Certified bond orders and spin densities of a seven-site cluster with eight bonds in the Hubbard model

The seven sites have one orbital each, and the eight bonds are 1–2–3–4–5–6, 2–4, 3–5 and 5–7. The Hamiltonian is H = −t Σ hᵢⱼ + U Σ nᵢ↑nᵢ↓, where hᵢⱼ = Σσ (c†ᵢσ cⱼσ + h.c.) hops along a bond. Here t = 1 and U = 6, so energies are in units of t.

Consider the lowest state of this finite lattice model with seven electrons and total spin S = Sᶻ = 1/2, or the equal mixture if there are several. We bound its expectation values of 12 local operators X, such as h₁₂, Sᶻ₆, n₆↑n₆↓ and S₁·S₂. A bond's order is ⟨hᵢⱼ⟩/2.

Bounds are rounded outwards (lower ones down, upper ones up, after a tiny safety margin that can shift even round values). Ratios and percentages come from the printed numbers.

The one-electron levels are −2.789, −1.220, −0.241, 0, 1, 1.179 and 2.071, so seven free electrons leave an open shell, with one in the orbital at 0. Site by site, the frontier orbital is (0, 0, 0, 0, 0, 0.71, −0.71) at 0. A Lanczos vector of spin 1/2 over 1225 determinants shows that the lowest doublet has ⟨H⟩ ≤ −2.7687, against −2.2226 for the best determinant found, a correlation energy of 0.5461. So that doublet's ⟨X⟩ lies between the least and greatest values over all moments that obey its ceiling on ⟨H⟩, make ⟨A†B⟩ a positive semidefinite matrix, and have ⟨A†Z⟩ = 0 for Z = Σnᵢ − 7 and the total Sᶻ − 1/2 and S⁺. They are also invariant under the four permutations of the sites that preserve H. A and B run over 1, cᵢσ, nᵢ, nᵢ↑nᵢ↓, cᵢ↑cᵢ↓ and the spins Sᵢ and the families below, together with adjoints, spin-rotated images and i ↔ j.

level | added | moments | ⟨H⟩ ≥ | room under the ceiling | room/correlation energy | seconds for all X
1 | nᵢ↓cᵢ↑ on the 7 sites | 233 | −3.7368 | 0.9681 | 177% | 2.2
2 | Sᶻᵢcⱼ↑ + S⁻ᵢcⱼ↓ on the 8 bonds; Sᶻᵢcₖ↑ + S⁻ᵢcₖ↓ on the 8 pairs i, k two bonds apart | 783 | −2.8580 | 0.0893 | 16% | 13
3 | S⁺ᵢcⱼ↓ on the 8 bonds; Sᶻᵢ(nⱼ↓ − ½)cⱼ↑ + S⁻ᵢ(nⱼ↑ − ½)cⱼ↓ on the 8 bonds; c†ᵢσ cⱼσ′ and cᵢσ cⱼσ′ on the 8 bonds | 1784 | −2.8054 | 0.0367 | 6.7% | 120
4 | stationarity conditions, ⟨[H, A†B]⟩ = 0, true of any eigenstate, for A and B of the form cᵢ↑ or nᵢ↓cᵢ↑ | 1824 | −2.8029 | 0.0342 | 6.3% | 120

Each end of each interval on ⟨X⟩ has its own verified certificate.

X | free electrons | level 1 | level 2 | level 3 | level 4 | symmetry-averaged trial state
h₁₂ | 1.574 | [−0.43, 1.85] | [0.56, 1.40] | [0.788, 1.307] | [0.873, 1.122] | 1.109
h₂₃ | 0.814 | [−0.11, 1.27] | [0.20, 0.73] | [0.241, 0.544] | [0.282, 0.509] | 0.314
h₃₄ | 1.504 | [−0.46, 1.71] | [0.33, 1.35] | [0.668, 1.285] | [0.717, 1.156] | 1.107
h₃₅ | 0.674 | [−0.14, 1.21] | [0.21, 0.68] | [0.244, 0.519] | [0.283, 0.486] | 0.317
h₅₆ | 1.223 | [−0.06, 1.36] | [0.54, 1.01] | [0.656, 0.950] | [0.718, 0.839] | 0.825
h₁₂ − h₂₃ | 0.760 | [−1.34, 1.65] | [−0.05, 1.08] | [0.313, 0.989] | [0.387, 0.836] | 0.795
Sᶻ₅ | 0.000 | [−0.25, 0.48] | [−0.24, 0.13] | [−0.187, 0.002] | [−0.178, −0.012] | −0.133
Sᶻ₆ | 0.250 | [−0.25, 0.36] | [0.04, 0.35] | [0.196, 0.339] | [0.203, 0.335] | 0.321
n₅↑n₅↓ | 0.229 | [−0.01, 0.39] | [0.036, 0.163] | [0.0539, 0.1344] | [0.0789, 0.1047] | 0.0893
n₆↑n₆↓ | 0.247 | [−0.001, 0.189] | [0.011, 0.081] | [0.0205, 0.0648] | [0.0316, 0.0472] | 0.0401
S₁·S₂ | −0.232 | [−0.75, 0.75] | [−0.69, −0.26] | [−0.675, −0.445] | [−0.655, −0.457] | −0.647
S₂·S₃ | −0.062 | [−0.74, 0.74] | [−0.30, 0.04] | [−0.161, 0.009] | [−0.155, 0.008] | −0.005

Level 1 proves that the interaction lowers ⟨n₆↑n₆↓⟩. Level 2 proves that the interaction lowers ⟨S₁·S₂⟩. Level 3 proves that ⟨h₁₂⟩ > ⟨h₂₃⟩. Level 4 proves that the spin density on site 5 is negative. Subtracting level 4's intervals of h₁₂ and h₂₃ would give [0.364, 0.840], 1.06 times as wide as bounding the difference itself. Stationarity narrows the intervals by 4% for S₂·S₃ up to 68% for n₅↑n₅↓.

A worse trial state raises the ceiling. At level 3 the interval for h₂₃ then grows like this:

ceiling raised by | room | interval | width/√room
0 | 0.0367 | [0.241, 0.544] | 1.6
0.04 | 0.0767 | [0.189, 0.631] | 1.6
0.1 | 0.1367 | [0.134, 0.728] | 1.6
0.6 | 0.6367 | [−0.121, 1.133] | 1.6

From the first row to the third, the width goes as the room to the power 0.51, near the ½ expected if the least energy at fixed ⟨X⟩ is quadratic in ⟨X⟩.